Torsional levels of 3-phenylpyrrole

Let φ be the C–C–C–C(also bonded to H and N) dihedral angle of 3-phenylpyrrole (SMILES c1ccc(-c2cc[nH]c2)cc1). In cm⁻¹, on 2π-periodic functions,

H = −F d²/dφ² + V, F = 0.493, V = 314 − 344 cos 2φ + 202 cos 4φ + 36 cos 6φ + 8 cos 8φ.

V was fitted to MP2/def2-TZVP energies along a relaxed scan (rms error 2 cm⁻¹), and F to the inverse reduced moment of inertia; the rounded numbers define H. Let E₀ < E₁ < … be the levels whose states are even in φ and have period π. Bound the ground level E₀ and the spacings above it, and find what they prove about the shape of 3-phenylpyrrole. All claims are about this model, not about experiment.

Bounds, including derived ones, the tabulated min U and any figure marked "at least" or "at most", are rounded outwards (lower ones down, upper ones up). Percentages come from the printed numbers.

Between 0° and 90°, V peaks at 0° (216.0) and 90° (832.0). The well at 31° has V = 0.697 and V″ = 3914.59, so its harmonic quantum is √(2·0.493·3914.59) = 62.127 and its harmonic ground level 31.761.

For any S(φ), Barta's inequality with exp S gives E₀ ≥ min U, where U = V − 0.493(S″ + S′²). A cosine series S makes U a polynomial in cos 2φ, whose minimum is checked by Sturm's theorem.

S = 7.79 cos 2φ − 3.86 cos 4φ gives U ≈ 195.40 − 210.04 cos 2φ + 231.39 cos 4φ − 82.59 cos 6φ + 66.76 cos 8φ, with the minima 23.70 at 29° and 23.79 at 51°.

S = 2.934 cos 2φ − 1.59 cos 4φ − 1.115 cos 6φ gives a U with the minima 29.09 at 26° and 29.09 at 37°.

S = 8.164 cos 2φ − 4.986 cos 4φ + 0.244 cos 6φ − 0.388 cos 8φ gives a U with the minima 29.97 at 25°, 29.97 at 36° and 29.97 at 62°.

cosines in S | best min U found | distance to the upper bound 30.979090, relative to the zero-point energy 30.3 | time
1 | 0.6 | 100% | 70 ms
2 | 23.6 | 24% | 100 ms
3 | 29.0 | 6.5% | 100 ms
4 | 29.9 | 3.6% | 200 ms
6 | 30.75 | 0.76% | 200 ms
8 | 30.913 | 0.22% | 500 ms
12 | 30.967 | 0.040% | 800 ms

Excited levels need another argument. Keep cos mφ for even m ≤ M. Within the omitted waves H ≥ 0.493m², and only the first 4 of them couple back, so a finite matrix bounds every level from below. That floor passes E₁ only from m ≈ √(89.73/0.493) = 13.5. The upper ends are Ritz values, and the results after this table use M = 42.

M | E₀ | E₁ | time
6 | [−81, 56] | [13, 176] | 6 ms
12 | [−22, 34] | [36, 110] | 7 ms
18 | [30.52, 31.09] | [68, 92] | 9 ms
24 | [30.9773, 30.9807] | [89.59, 89.82] | 10 ms
30 | [30.979085, 30.979102] | [89.7266, 89.7289] | 10 ms
36 | [30.979089, 30.979090] | [89.727603, 89.727615] | 10 ms
42 | [30.979089, 30.979090] | [89.727606, 89.727607] | 20 ms

In this table Barta's bound with 4 cosines is passed at M = 18. The lowest harmonic level, 31.761, is too high by at least 0.78.

With E₁ in [89.727606, 89.727607], the spacing E₁ − E₀ is 58.748 to 58.749. The same truncation works in the other sectors, where the bounds are subtracted before rounding. Among sin mφ with even m, the lowest level is 0.00023565 to 0.00023566 above E₀. Among cos mφ with odd m, the lowest level is at most 8×10⁻¹⁰ above E₀. Among sin mφ with odd m, the lowest level is 0.00023565 to 0.00023566 above E₀. E₀ is about 185.0 below the lowest peak, at 0°.

Gaps and ratios use the printed bounds unless stated. Intermediate decimals and uncertified values are each rounded from full precision, but the harmonic levels use the printed ones.